Temple's bound by hand for the lowest Pᵉ level of charges −2, −1, +8 with masses 8, 1, 32

Particles 1, 2 and 3 have charges −2, −1, +8 and masses 8, 1, 32, and move in continuous space. With ħ = 1,
H = p₁²/16 + p₂²/2 + p₃²/64 − 16/r₁ − 8/r₂ + 2/r₁₂,
where r₁ and r₂ are measured from particle 3 and p₃ = −p₁ − p₂.
The Pᵉ sector has L = 1 and even parity. It has no s orbitals, so its continuum starts at E∞ = −204.8, the 2p energy of the pair (1, 3), whose reduced mass is 6.4. Enclose its lowest level E₁ with a single exponential, relative to the binding energy B = E∞ − E₁.

Bounds are rounded outwards (lower ones down, upper ones up). Gaps and the final percentages come from the printed numbers.

Removing the recoil. Particle 3's kinetic energy and a share of particle 1's attraction form a hydrogenic problem, with no s wave in this sector, so p₃²/64 − 3.2/r₁ ≥ −32 × 3.2²/8. That leaves an atom with a fixed centre:
H ≥ H′ = p₁²/16 + p₂²/2 − 12.8/r₁ − 8/r₂ + 2/r₁₂ − 40.96

The next level. Removing the positive term 2/r₁₂ lowers the first levels to −212.8 (2p2p), −208.3555… (2p3p) and −206.8 (2p4p). On 2p2p and 2p3p, r₁₂ has the matrix D ≈ [0.6273, −0.2206; −0.2206, 1.564], and by Cauchy–Schwarz 1/r₁₂ is at least the operator that is D⁻¹ on them and 0 elsewhere (Bazley's projection). Adding 2D⁻¹ to their energies gives [−209.4453, 0.4732; 0.4732, −207.0100], with eigenvalues −209.534 and −206.921. 2p4p and the higher states stay put, so, rounding down, E₂ ≥ −206.93. With no level in between, (H − E₁)(H + 206.93) ≥ 0, which is Temple's E₁ ≥ ⟨H⟩ − σ²/(−206.93 − ⟨H⟩) for a state with ⟨H⟩ < −206.93 and variance σ².

An uncorrelated function. Take φ = A exp(−51.2r₁ − 1.6r₂), with wⱼ = xⱼ + iyⱼ, A = w₁z₂ − z₁w₂ and θᵢ the angle at particle i:
Hφ/φ = −206.12 − 4.7/r₂ + 2/r₁₂ − 2.56 cos θ₃.
Here ⟨1/r₂⟩ = 0.8, ⟨1/r₁₂⟩ ≈ 0.79922 and ⟨cos θ₃⟩ = 0, so ⟨H⟩ ≈ −206.12000 − 3.76000 + 1.59844 = −208.28156, which rounds up to −208.2815. Also ⟨1/r₁₂²⟩ ≈ 0.85088, ⟨1/r₂²⟩ = 64/75, ⟨1/(r₂r₁₂)⟩ ≈ 0.85105, ⟨cos² θ₃⟩ = 0.2 and ⟨cos θ₃/r₁₂⟩ ≈ 0.0082683. The covariances of 1/r₂, 1/r₁₂ and cos θ₃ are
[0.21333, 0.21167, 0; 0.21167, 0.21213, 0.0082683; 0, 0.0082683, 0.20000].
Weighted by the coefficients in Hφ/φ, the diagonal gives 4.712 + 0.849 + 1.311 and the cross terms −4.064, so σ² ≈ 2.808. Subtracting 2.808/1.3515 gives −210.36 ≤ E₁ ≤ −208.2815.

A correlated function. Take φ = A exp(−51.2r₁ − 2.4r₂ − 0.5r₁₂):
Hφ/φ = −207.910625 − 3.05/r₂ + 3.125/r₁₂ − 3.2 cos θ₁ − 1.2 cos θ₂ − 3.84 cos θ₃.
Here ⟨1/r₂⟩ ≈ 1.449211, ⟨1/r₁₂⟩ ≈ 1.446213, ⟨cos θ₁⟩ ≈ 0.04672707, ⟨cos θ₂⟩ ≈ 0.9968442 and ⟨cos θ₃⟩ ≈ 0.009734807, so ⟨H⟩ ≈ −207.910625 − 4.420094 + 4.519416 − 0.149527 − 1.196213 − 0.037382 = −209.194425, which rounds up to −209.1944. The covariances of 1/r₂, 1/r₁₂, cos θ₁, cos θ₂ and cos θ₃ are
[0.698671, 0.684491, 0.0267379, −0.00419964, −4.10121e-5; 0.684491, 0.690528, −1.94804e-4, −0.00415582, 0.0267379; 0.0267379, −1.94804e-4, 0.199759, −1.62337e-4, −0.198796; −0.00419964, −0.00415582, −1.62337e-4, 7.18041e-5, −1.64048e-4; −4.10121e-5, 0.0267379, −0.198796, −1.64048e-4, 0.200063].
Weighted by the coefficients in Hφ/φ, the diagonal gives 6.49939 + 6.74344 + 2.04553 + 0.00010 + 2.95005 and the cross terms −18.05290, so σ² ≈ 0.1856. Subtracting 0.1856/2.2644 gives −209.2764 ≤ E₁ ≤ −209.1944.

For scale, a separate calculation with 111 Hylleraas terms gives −209.1956942 ≤ E₁ ≤ −209.1956912, whose upper end gives B ≈ 4.40. These are several choices of exp(−αr₁ − βr₂ + γr₁₂), some tuned on a coarse grid:
choice | α, β, γ | E₁ ≤ | σ² | E₁ ≥ | gap/B
hydrogenic | 51.2, 3.8787…, 0 | −208.7004 | 11.4 | −215.14 | 1.5
tuned for ⟨H⟩ at γ = 0 | 51.2, 3, 0 | −209.1695 | 4.16 | −211.03 | 0.42
tuned for Temple at γ = 0 | 51.2, 1.6, 0 | −208.2815 | 2.808 | −210.36 | 0.47
tuned for ⟨H⟩ | 51.2, 2.4, −0.55 | −209.1948 | 0.19345 | −209.2803 | 0.019
tuned for Temple | 51.2, 2.4, −0.5 | −209.1944 | 0.1856 | −209.2764 | 0.019
exact cusps | 51.2, 3.8787…, 8/9 | −209.0288 | 28.1 | −222.5 | 3.1

One more term, ψ = (1 + t f) A exp(−51.2r₁ − 2.4r₂ − 0.5r₁₂), with t chosen for the lower bound:
f | t | E₁ ≤ | σ² | E₁ ≥ | gap/B
r₁₂² | −0.023 | −209.1948 | 0.1661 | −209.2682 | 0.017
r₁r₂ cos θ₃ | 0.047 | −209.19454 | 0.1596 | −209.2651 | 0.016
r₂² | 0.11 | −209.1706 | 0.2078 | −209.2634 | 0.021
The table leaves out f = r₁₂, (r₁ − r₂)², r₁r₂, r₁, r₂ and (r₁₂ − r₂), each of which removes under 3% of the lower bound's error. For f = r₂², in Lehmann's form, E₁ ≥ −206.93 + ‖(H + 206.93)ψ‖²/⟨ψ|H + 206.93|ψ⟩ ≈ −206.93 − (5.3132 + 8.7817t + 5.7291t²)/(2.2644 + 3.9876t + 1.4614t²), which at t = 0.11 is at least −209.2634.

Measured from −209.1956912, that function's upper bound is 0.57% of B higher and its lower bound 1.5% lower, against 82% without repulsion. Bazley's small matrix itself gives E₁ ≥ −209.54, which is 7.8% lower.